24 + 4 unequal charges on the sphere S² with the Gaussian core exp(−3r²)

28 classical particles lie on the unit sphere in ℝ³: 24 of kind A with charge q = 1 and 4 of kind B with charge q = 3. A pair at chord distance r has the energy qq′ times exp(−3r²). Enclose the lowest total energy E₀.

Bounds are rounded outwards (lower ones down, upper ones up). Unless stated otherwise, gaps come from the printed bounds.

With t = x·y = 1 − r²/2, two unit charges have f(t) = exp(6t − 6). The zonal polynomials of S² are P₁ = t, P₂ = (3t² − 1)/2, P₃ = (5t³ − 3t)/2, P₄ = (35t⁴ − 30t² + 3)/8, … By the addition theorem, Σ_ij z_i z_j P_k(t_ij) ≥ 0 for any weights z.

First take z = q. Then any h = Σ c_k P_k ≤ f with c₁, c₂, … ≥ 0 gives E₀ ≥ [1296c₀ − 60h(1)]/2, as Σq = 36 and Σq² = 60. That is the Delsarte–Yudin problem for M = 108/5 ≈ 21.6 equal particles. If their low multipoles vanished, a particle's partners would have Σ t^j = M⟨t^j⟩ − 1, with the uniform average ⟨t^j⟩, that is −1, 6.2, −1, 3.32, −1, 2.0857, … The best h of degree m touches f at the nodes t of their Gauss or Radau rule, with weights w, and proves 30 Σ w f. The table skips some m, and uses the unrounded t and w.
m | t (w) | f(t) | lower bound
1 | −0.049 (20.6) | 0.001852 | 1.1
2 | −1 (5.11), 0.265 (15.49) | 6.144×10⁻⁶, 0.01218 | 5.6
3 | −0.603 (10.14), 0.490 (10.46) | 6.639×10⁻⁵, 0.04680 | 14.7
4 | −1 (2.22), −0.341 (10.31), 0.587 (8.07) | 6.144×10⁻⁶, 0.0003208, 0.08387 | 20.40
5 | −0.797 (5.42), −0.092 (8.83), 0.650 (6.35) | 2.081×10⁻⁵, 0.001428, 0.1228 | 23.76
7 | −0.920 (2.3), −0.546 (5.69), 0.072 (7.16), 0.680 (5.45) | 9.922×10⁻⁶, 9.370×10⁻⁵, 0.003811, 0.1466 | 24.81

A single h touches f at the same t for all pairs, whatever their charges. Instead give pairs of the kinds a and b their own h_ab = c_ab + Σ G_k[a, b] P_k ≤ f. If the matrices G_k are positive semidefinite, each multipole term T_k = ½ Σ_ij q_i q_j G_k[a_i, a_j] P_k(t_ij) is nonnegative, and E is a constant plus Σ_pairs qq′(f − h_ab) + Σ T_k. A certificate of degree 4, checked in interval arithmetic, is
h_AA = 0.05817 + 0.1647 P₁ + 0.1785 P₂ + 0.136 P₃ + 0.064 P₄
h_AB = 0.05208 + 0.1329 P₁ + 0.1402 P₂ + 0.0949 P₃ + 0.0355 P₄
h_BB = 0.044 + 0.1073 P₁ + 0.1102 P₂ + 0.0666 P₃ + 0.0197 P₄
The G_k pass an exact positivity test, with determinants 9.9×10⁻⁶, 1.5×10⁻⁵, 5.2×10⁻⁵, 5.5×10⁻⁷. The constant is qq′c_ab for each pair, less ½q² Σ_k G_k[a, a] for each particle:
E₀ ≥ 276 × 0.05817 + 288 × 0.05208 + 54 × 0.044 − 12 × 0.5432 − 18 × 0.3038 = 21.44316.

Semidefinite programs give the best certificates. The middle columns are the dual optimum's nearest shell with at least 0.05 partners, as t (partners), and are uncertified.
degree | A around A | A around B | B around B | lower bound | seconds
1 | −0.018 (23) | −0.064 (24) | −0.109 (3) | 1.1 | 0.08
2 | 0.307 (17.67) | 0.243 (17) | 0.18 (2.76) | 5.8 | 0.1
4 | 0.65 (9.73) | 0.539 (7.05) | 0.452 (2.57) | 21.46 | 0.2
6 | 0.769 (6.13) | 0.571 (5.55) | 0.487 (2.49) | 26.315 | 0.3
9 | 0.808 (4.58) | 0.588 (4.23) | 0.522 (2.67) | 26.9851 | 0.4
15 | 0.808 (4.57) | 0.594 (4.17) | 0.52 (2.66) | 26.9896 | 0.8
24 | 0.808 (4.54) | 0.594 (4.16) | 0.52 (2.66) | 26.9903 | 1.5

The best of 800 numerical descents (point group C2v) has its nearest pairs in these ranges (up to four in a row).
pairs | t (partners) | energy of all such pairs
A around A | 0.85 to 0.7 (4.75), 0.56 to 0.53 (0.5), 0.45 to 0.19 (6.08), 0.12 (0.33) | 19.2513
A around B | 0.65 to 0.61 (4), 0.2 (1), 0.12 to 0.05 (4), −0.13 (1) | 5.4588
B around B | 0.51 (2.5), −0.32 (0.5) | 2.3510
So 26.9903 ≤ E₀ ≤ 27.0611. Relative to the correlation energy (the 24.44 saved over random positions), the gap is 9.2% with a single h of degree 7, and with matrices 106% at degree 1, 87% at 2, 23% at 4, 3.1% at 6, 0.31% at 9, 0.29% at 15 and 0.29% at 24.

From unrounded values, the last gap comes from f − h on AB pairs (36%), T₃ (13%), T₁₀ (9%), T₈ (8%) and other terms, each no larger (34% in all). In the degree-24 certificate, the top eigenvectors of G₁, G₂, …, times the charges, weight a B 2.44, 2.32, 2.13, 1.73, 1.12, 0.22, −0.88, −1.74 times as much as an A, against the charge ratio 3.